Bottom of the lowest band, from local energies, in a simple cubic lattice with space group Pm3̄n

A particle in the infinite continuum has H = −∇² + V, where

V = C₁ − 0.4 C₂
C₁ = cos 2x + cos 2y + cos 2z
C₂ = cos 2x cos y − cos 2x cos z + cyclic

Lengths are in units of a/2π and energies of (2πħ/a)²/2m, for a cube of side a. Reciprocal vectors G = (h, j, l) have integer entries, and |G|² = h² + j² + l². Bound the least energy E₀, which is measured from V's mean. “+ cyclic” adds the two images, under x → y → z → x, of all the terms before it in its sum.

Bounds are rounded outwards (lower ones down, upper ones up). Percentages come from the printed numbers.

Term by term V ≥ −(1×3 + 0.4×6) = −5.4, and subdividing the cell proves V ≥ v = −3.01. To improve on E₀ ≥ −3.01, write H = (∇ + ∇S)†·(∇ + ∇S) + ε, with S real and periodic. Here ε = V + ∇²S − |∇S|² is the local energy of exp(−S). The first term is nonnegative and annihilates exp(−S), so min ε ≤ E₀ ≤ max ε (Barta).

Build S from C₁ and C₂. Each symmetrized wave C below has −∇²C = tC, so its coefficient in ∇Cᵢ·∇Cⱼ is that in CᵢCⱼ times (tᵢ + tⱼ − t)/2.

wave | t | size at most
C₁ | 4 | 3
C₂ | 5 | 6
C₃ = cos(x + y) + cos(x − y) + cyclic | 2 | 6
C₄ = cos 2x cos y cos z + cyclic | 6 | 3
C₅ = cos(2x + 2y) + cos(2x − 2y) + cyclic | 8 | 6
C₆ = cos 3x cos y + cos 3x cos z + cyclic | 10 | 6
C₇ = cos 2x cos 2y cos 2z | 12 | 1
C₈ = cos 3x cos 2y − cos 3x cos 2z + cyclic | 13 | 6
C₉ = cos 3x cos 2y cos z + cos 3x cos y cos 2z + cyclic | 14 | 6
C₁₀ = cos 4x + cos 4y + cos 4z | 16 | 3
C₁₁ = cos 4x cos y − cos 4x cos z + cyclic | 17 | 6
C₁₂ = cos 4x cos y cos z + cyclic | 18 | 3
C₁₃ = cos(3x + 3y) + cos(3x − 3y) + cyclic | 18 | 6
C₁₄ = cos 4x cos 2y + cos 4x cos 2z + cyclic | 20 | 6

C₁² = 3/2 + C₅ + (1/2) C₁₀, so |∇C₁|² = 6 − 2 C₁₀
C₁C₂ = (1/2) C₂ − (1/2) C₈ + (1/2) C₁₁, so ∇C₁·∇C₂ = C₂ + C₈ − 2 C₁₁
C₂² = 3/2 − (3/4) C₃ + (1/2) C₁ + 2 C₄ − (1/2) C₅ − (1/2) C₆ − 3 C₇ + C₉ + (1/2) C₁₀ − C₁₂ − (1/4) C₁₃ + (1/4) C₁₄, so |∇C₂|² = 15/2 − 3 C₃ + (3/2) C₁ + 4 C₄ − (1/2) C₅ + 3 C₇ − 2 C₉ − (3/2) C₁₀ + 4 C₁₂ + C₁₃ − (5/4) C₁₄

For S = s₁C₁ + s₂C₂, ε has mean −6 s₁² − 7.5 s₂², and its terms include C₁ times 1 − 4 s₁ − 1.5 s₂² and C₂ times −0.4 − 5 s₂ − 2 s₁s₂.

The coefficients 0.25 and −0.08 would make ∇²S cancel V. Tuned for a term-by-term estimate, S = 0.24 C₁ − 0.073 C₂ gives
ε = −0.3855675 + 0.0320065 C₁ + 0.00004 C₂ + 0.015987 C₃ − 0.021316 C₄ + 0.0026645 C₅ − 0.015987 C₇ + 0.03504 C₈ + 0.010658 C₉ + 0.1231935 C₁₀ − 0.07008 C₁₁ − 0.021316 C₁₂ − 0.005329 C₁₃ + 0.00666125 C₁₄.
The waves add up to at most 1.4883 in size, so E₀ ≥ −1.874.

Tuned for the true minimum, S = 0.21 C₁ − 0.051 C₂ gives
ε = −0.2841075 + 0.1560985 C₁ − 0.12358 C₂ + 0.007803 C₃ − 0.010404 C₄ + 0.0013005 C₅ − 0.007803 C₇ + 0.02142 C₈ + 0.005202 C₉ + 0.0921015 C₁₀ − 0.04284 C₁₁ − 0.010404 C₁₂ − 0.002601 C₁₃ + 0.00325125 C₁₄.
Subdivision proves −0.660 ≤ ε ≤ 0.75 everywhere.

Since min ε is concave in S, it can be maximized numerically, and then proved by subdivision. The listed waves join S in order of their terms' sizes in the last ε above. The shortfall is measured from the upper end of −0.3943 ≤ E₀ ≤ −0.3942, which Ritz's method and a Schur complement give in 737 fully symmetric functions (the ground state is positive, so it has that symmetry).

waves in S | rounded coefficients of C₁, C₂ | E₀ ≥ | relative shortfall | time
C₁ and C₂ | 0.21, −0.051 | −0.660 | 67% | 0.2 s
+ C₁₀, C₁₁ | 0.23, −0.067 | −0.471 | 19% | 2.6 s
+ C₃, C₄, C₈ | 0.24, −0.065 | −0.448 | 14% | 0.6 s
+ C₅, C₆, C₇, C₉, C₁₂, C₁₃, C₁₄ | 0.24, −0.067 | −0.432 | 9.6% | 0.8 s

Add one wave to C₁ and C₂ and optimize again, for six of the twelve others. C₁₀ with a rounded coefficient of 0.0033 gives E₀ ≥ −0.577 (removing 31% of the shortfall). C₃, C₄, C₈, C₉ and C₁₁ each remove little or nothing.

Second-order perturbation theory gives −1²×(3/2)/4 − 0.4²×(3/2)/5 ≈ −0.4230, which is provably too low, by about 7.3% of |E₀|.